A moment hierarchy for spins 1 on an 11-site fragment of the triangular lattice

All 11 sites have spin s = 1. H = Σ J Sᵢ·Sⱼ over 14 bonds:
J = 1 on 1–3, 2–4, 2–5, 3–4, 3–6, 4–5, 4–6, 6–7, 6–8, 7–8, 7–10, 8–9, 8–11, 9–11
It has 177,147 states and 8 site symmetries. Enclose its ground-state energy E₀.

Bounds are rounded outwards (lower ones down, upper ones up). Gaps and percentages come from the printed bounds.

Luttinger–Tisza. As a matrix, J + diag(μ) ⪰ 0 for μ = 1 on {1,2,5,9,10,11} and 2 on {3,4,6,7,8}. Then H + ½Σ μSᵢ² is a sum of squares, and E₀ ≥ −½Σ μ s(s+1) = −½(6×1×2 + 5×2×2) ≥ −16.000. With s² instead, unentangled states have ⟨H⟩ ≥ −8.000.

Or split H into solvable pieces and their symmetry images, and add up the minima. S(A) sums the spins on the sites A:
  0.5 S(2,4,5)² ≥ 0; likewise S(8,9,11)²
  0.5 S(3,4,6)² ≥ 0; likewise S(6,7,8)²
  S₁·S₃ ≥ −1×(1 + 1) = −2; likewise S₇·S₁₀
Subtract the squares' s(s+1) terms, 6×2 = 12. So E₀ ≥ −2×2 − 12 = −16.

From above, couple spins of sizes a and b to c (a ⊗ b → c), step by step. In a coupled state Sᵢ acts as gᵢS(A) (projection theorem), with g = 1 at first. Joining A to B adds the energy K times the product S(A)·S(B), where K = Σ J gᵢgⱼ over the bonds between them:
  Align S(1,6) to 2: g = 1/2.
  S₂ with S₅, 1 ⊗ 1 → 1: product (2 − 2 − 2)/2 = −1, K = 1, energy −1; g scales by 1/2 and 1/2.
  S(2,5) with S₄, 1 ⊗ 1 → 0: product (0 − 2 − 2)/2 = −2, K = 2×1×(1/2) = 1, energy −2.
  S₇ with S₁₀, 1 ⊗ 1 → 0: product (0 − 2 − 2)/2 = −2, K = 1, energy −2.
  S(1,6) with S₃, 2 ⊗ 1 → 1: product (2 − 6 − 2)/2 = −3, K = 2×1×(1/2) = 1, energy −3; g scales by (6 − 3)/2 = 3/2 and −1/2.
  S₉ with S₁₁, 1 ⊗ 1 → 1: product (2 − 2 − 2)/2 = −1, K = 1, energy −1; g scales by 1/2 and 1/2.
  S(1,3,6) with S(9,11), 1 ⊗ 1 → 2: product (6 − 2 − 2)/2 = 1, K = 0, energy 0; g scales by 1/2 and 1/2.
  S(1,3,6,9,11) with S₈, 2 ⊗ 1 → 1: product (2 − 6 − 2)/2 = −3, K = 1×(3/8) + 2×1×(1/4) = 0.875, energy −2.625.
So E₀ ≤ −2×1 − 2×2 − 3 − 2.625 = −11.625, with S = 1 carried by S(1,3,6,8,9,11).

Matrix-product states of spin 1 keeping 10 and 27 multiplets (0.8 s) certify E₀ ≤ −12.716 and −12.717. From below, minimize ⟨H⟩ over moments that obey ⟨O†O⟩ ≥ 0 for O in a growing span of operators, and two commutator conditions that any ground state meets. Quadratics are Sᵢ·Sⱼ, Sᵢ×Sⱼ and the symmetric traceless tensors SᵢᵃSⱼᵇ (also with i = j). Gaps are relative to the best trial energy, −12.717:
  the identity and the 11 spins, which is Luttinger–Tisza with the best μ (21 moments, <0.1 s): E₀ ≥ −16.000, gap 26%
  + quadratics on the 14 bonds (158 moments, <0.1 s): E₀ ≥ −13.253, gap 4.2%
  + quadratics on 30 pairs within distance 2 (321 moments, 0.2 s): E₀ ≥ −13.171, gap 3.6%
  + quadratics on all 55 pairs (442 moments, 0.4 s): E₀ ≥ −13.106, gap 3.1%
  + ⟨[H, Sᵢ·Sⱼ×Sₖ]⟩ = 0 (442 moments, 0.3 s): E₀ ≥ −13.059, gap 2.7%
  + ⟨[O†, [H, O]]⟩ ≥ 0 (442 moments, 1 s): E₀ ≥ −13.025, gap 2.4%
  + Sᵢ(Sⱼ·Sₖ) and Sᵢ·Sⱼ×Sₖ on connected sites (1119 moments, 2 s): E₀ ≥ −12.754, gap 0.29%
So −1.1595 ≤ E₀/11 ≤ −1.1560. Entanglement gains at least −8 + 12.717 = 4.717, and the enclosure's width, 0.037, is 0.78% of that.

The quadratics gain 2.894 in reaching −13.106. That bound falls to −13.230 (4% of the gain lost) without Sᵢ·Sⱼ, falls to −14.716 (56% of the gain lost) without Sᵢ×Sⱼ and falls to −13.150 (2% of the gain lost) without the tensors.

Uncertified mean ⟨Sᵢ·Sⱼ⟩ in the last relaxation (trial state in brackets), for 24 of the 55 pairs:
  distance 1: −1.754 (−1.758) on 2 pairs like 1–3, −0.867 (−0.879) on 4 pairs like 2–4, −1.015 (−1.000) on 2 pairs like 2–5, −0.398 (−0.381) on 2 pairs like 3–4, −0.731 (−0.731) on 2 pairs like 3–6, −0.746 (−0.731) on 2 pairs like 4–6
  distance 2: 0.340 (0.319) on 2 pairs like 1–4
  distance 3: −0.200 (−0.191) on 4 pairs like 1–2
  distance 4: 0.101 (0.119) on 4 pairs like 1–9
The pieces' gap of 26% arises as the trial state's unrounded correlations give 0.5 S(2,4,5)² ≈ 0.24 against 0, 0.5 S(3,4,6)² ≈ 1.2 against 0 and S₁·S₃ ≈ −1.76 against −2.

With ⟨H⟩ at most the trial energy, quadratics and commutators certify that in any ground state ⟨Sᵢ·Sⱼ⟩, averaged over the 2 pairs like 3–4, is in [−0.919, 0.005], which leaves its sign open. Likewise S(S+1) ≤ 4.8, so the total spin is at most 1.